Free energy of the three-state Potts antiferromagnet on the triakis triangular lattice

The infinite triakis triangular lattice has sites A, B and C in each cell (x,y). The bonds are A–B, A–B(−1,0), A–B(0,−1), B–B(1,0), B–B(0,1), B–B(1,−1), B–C, B–C(−1,0), B–C(0,−1) and their translates, where a bare letter means cell 0. Each site has one of the colours a, b, c, and δᵢⱼ is 1 for equal colours and 0 otherwise. The Boltzmann weight has a factor (1/2)^δᵢⱼ for each bond. Z sums these weights on a box of N sites with free boundaries. Bound p = lim (ln Z)/N, which is −βf per site.

Bounds are rounded outwards (lower ones down, upper ones up). Gaps and percentages come from the printed numbers.

The best product state found is uniform. By Gibbs–Bogoliubov, p is at least any state's entropy plus its mean log weight, here ln 3 + ln(1/2), so p ≥ 0.4054.

Order the sites by y, then x, then letter, and write the weight as a product of one factor W per site, which depends on that site and on a few earlier ones, its shield. Summing over the last site turns its W into a number R(shield), and so on backwards, so each site multiplies Z by between min R and max R. Moving a positive factor from some sites in one W to their translates in another leaves p unchanged, and can make R more even. Each site is numbered 0, and its shield 1, 2, … is the first k of its list, but always includes those before the semicolon, with which it interacts.
A: B(−1,0), B(0,−1); B(1,−1), C(−1,0), C(0,−1), B(2,−1), C(1,−1), B(3,−1)
B: A, C(−1,0), B(−1,0), B(1,−1), C(0,−1), B(0,−1); B(2,−1), C(1,−1)
C: B; B(2,−1), B(1,−1), C(1,−1), B(3,−1), B(−1,0), C(2,−1), C(−1,0)
Shield states are listed up to permuting the colours.

With nothing moved, only the sites that interact with site 0 matter.
A: W = (1/2)^(δ₀₁ + δ₀₂), so R(aa) = 1/4 + 2 = 9/4, R(ab) = 2×1/2 + 1 = 2.
B: W = (1/2)^(δ₀₁ + δ₀₂ + δ₀₃ + δ₀₄ + δ₀₅ + δ₀₆). The 122 sums run from R(aabbcc) = 3×1/4 = 3/4 to R(aaaaaa) = 1/64 + 2 = 129/64.
C: W = (1/2)^δ₀₁, and R = 1/2 + 2 = 5/2 always.
Hence 2 × 3/4 × 5/2 ≤ e^(3p) ≤ 9/4 × 129/64 × 5/2, and 0.440 ≤ p ≤ 0.810.

At k = 1, move factors from 1,2 of A to 0,4 of B; 1,3 of B to 0,1 of A; 1,6 of B to 0,2 of A; 3,6 of B to 0,4 of B; 4,5 of B to 0,2 of B and 4,6 of B to 0,3 of B.
A: W = (1/2)^(δ₀₁ + δ₀₂) · (9/10)^δ₁₂ · (13/12)^δ₀₁ · (12/11)^δ₀₂, so R(aa) = 117/440 + 2×9/10 = 909/440, R(ab) = 13/24 + 6/11 + 1 = 551/264.
B: W = (1/2)^(δ₀₁ + δ₀₂ + δ₀₃ + δ₀₄ + δ₀₅ + δ₀₆) · (10/9)^(δ₀₂ + δ₀₄ − δ₄₅) · (12/13)^δ₁₃ · (11/12)^(−δ₀₄ + δ₁₆ + δ₃₆) · (9/8)^(δ₀₃ − δ₄₆). The 122 sums run from R(abacca) = 0.0982 + 0.3878 + 0.2115 = 0.6975 to R(aabbaa) = 0.0637 + 0.3125 + 0.9167 ≈ 1.293.
C: W = (1/2)^δ₀₁, and R = 1/2 + 2 = 5/2 always.
Hence, rounding outwards, 909/440 × 0.6975 × 5/2 ≤ e^(3p) ≤ 551/264 × 1.293 × 5/2, and 0.427 ≤ p ≤ 0.637.

Next, arbitrary moved factors are optimized for each side separately, the lower one by a local search. The upper bound is then the Markov entropy decomposition, which replaces the entropy per site by that of a site given its shield. Gaps are relative to Δ = p − 0.4055, the gain over uniformly random states, which is 0.113 at the midpoint of the best bounds.
k | shield states | p ≥ | p ≤ | gap/Δ | time
1 | 125 | 0.459 | 0.581 | 108% | 0.09 s
2 | 126 | 0.459 | 0.579 | 106% | 0.1 s
3 | 132 | 0.477 | 0.577 | 88% | 0.1 s
4 | 150 | 0.492 | 0.553 | 54% | 0.1 s
5 | 204 | 0.501 | 0.532 | 27% | 0.1 s
6 | 366 | 0.501 | 0.532 | 27% | 0.2 s
7 | 1,095 | 0.506 | 0.532 | 23% | 0.9 s
8 | 3,282 | 0.5145 | 0.5216 | 6.3% | 7 s

Adding B(3,−1) for A, C(1,−1) for B and C(−1,0) for C at k = 8 divides the gap by 3.7, while adding B(2,−1) for A and B(−1,0) for C at k = 6 doesn't change it to the digits shown. The Bethe approximation, 0.5516, lies 27% of Δ above the best upper bound. At k = 6, the upper bound is 0.810 with nothing moved, no better with one-site factors, 0.546 with pairs, 0.533 with triples, still 0.533 with four-site factors and 0.532 with all.

The local distribution that attains the k = 8 upper bound has, uncertified, ⟨δᵢⱼ⟩ = 0.236, against 0.333 in the product state. With the weight (1/2)^(δᵢⱼ) changed to w^(δᵢⱼ), w = 5/12 gives p ≤ 0.3964 and w = 3/5 gives p ≤ 0.6557. As p is convex in ln w, with slope 3⟨δᵢⱼ⟩, chords to p ≥ 0.5145 prove 0.215 ≤ ⟨δᵢⱼ⟩ ≤ 0.259, averaged over bonds. For the entropy s = p − 3⟨δᵢⱼ⟩ ln(1/2) that means 0.961 ≤ s ≤ 1.061, out of ln 3 = 1.099.